Barta's bound for the XXZ model on a 2×4 grid

For 8 spins 1/2, H = Σ (SᵢˣSⱼˣ + SᵢʸSⱼʸ + 0.5 SᵢᶻSⱼᶻ) over 10 bonds: 1–2, 1–5, 2–3, 2–6, 3–4, 3–7, 4–8, 5–6, 6–7, 7–8. Bound the lowest energy E with total Sᶻ = 0, and the step from E to the lowest energy with Sᶻ = 1.

Bounds are rounded outwards (lower ones down, upper ones up) unless marked “about”, and the stars' minima are rounded down. Errors and the step's range come from the printed bounds.

Rotating the sublattice {1,3,6,8} by π about z (Marshall) makes every exchange element −1/2, so E ≥ min Hψ/ψ for any ψ > 0 on the 70 configurations with 4 spins down. If a counts antiparallel bonds, ψ = 1 has Hψ/ψ = 1.25 − 0.75a. As a is at most 10 and averages 10×2×4×4/(8×7) = 40/7, −6.25 ≤ E ≤ −3.035.

Take ψ = tᵃ with t = 1.27. Exchanging an antiparallel bond's spins adds −½t^(the change in a) to the diagonal energy. The worst configuration at each a:
a | configurations | down spins of the worst | Hψ/ψ
10 | 2 | {2,4,5,7} | −1.25 − ½(2t⁻² + 4t⁻³ + 4t⁻⁴) ≥ −3.616
8 | 6 | {1,4,6,7} | −0.75 − ½(2 + 4t⁻¹ + 2t⁻²) ≥ −3.945
7 | 8 | {2,3,5,7} | −0.5 − ½(t³ + t + t⁻¹ + 3t⁻² + t⁻³) ≥ −3.727
6 | 20 | {2,3,4,5} | −0.25 − ½(t⁴ + t² + 1 + 2t⁻¹ + t⁻²) ≥ −3.955
5 | 24 | {1,3,4,5} | −½(t³ + 2t² + t + 1) ≥ −3.773
4 | 8 | {1,2,3,4} | 0.25 − ½(2t⁴ + 2t²) ≥ −3.965
2 | 2 | {1,2,5,6} | 0.75 − ½(2t⁴) ≥ −1.852
So E ≥ −3.965. Raising t worsens the row a = 4, and lowering it a = 8. Numerically, those values of a hold 2.9% and 25% of the true state's weight.

For comparison, a star of d bonds with Sᶻ = m has its lowest level at −Δ/4 − ½√((d+1)²/4 + (Δ² − 1)m²) if |m| ≤ (d − 1)/2, where Δ = 0.5 is the zz coupling. Its polarized states, at Δd/4, lie higher. H is the sum of the stars of 2 and 3 bonds around {1,3,6,8}, with the minima −0.125 − ½√(1.5² − 0.75×0.5²) and −0.125 − 4/4, so E ≥ −2×0.844 − 2×1.125 = −3.938.

The eigenvector certifies −3.64786 ≤ E ≤ −3.64785. Barta's and Rayleigh's bounds, each optimized, with parameters counted after symmetry and errors relative to that upper end:
  tᵃ (1 parameter): −3.949 (8.3%) and −3.539 (3.0%)
  a factor per bond (4 parameters): −3.861 (5.8%) and −3.580 (1.9%)
  + pairs at distance 2 (7 parameters): −3.726 (2.1%) and −3.6459 (0.053%)
  + all pairs (8 parameters): −3.720 (2.0%) and −3.6461 (0.048%)
Rayleigh's best t is about 1.317, and at its unrounded value Barta's bound is about −4.5.

With 3 spins down, such functions give [−3.232, −3.1728]. So by them alone the step lies between −3.232 + 3.6461 = 0.4141 and −3.1728 + 3.72 = 0.5472. That sector's eigenvector certifies [−3.17496, −3.17495], and the two eigenvectors narrow the difference to [0.47289, 0.47291].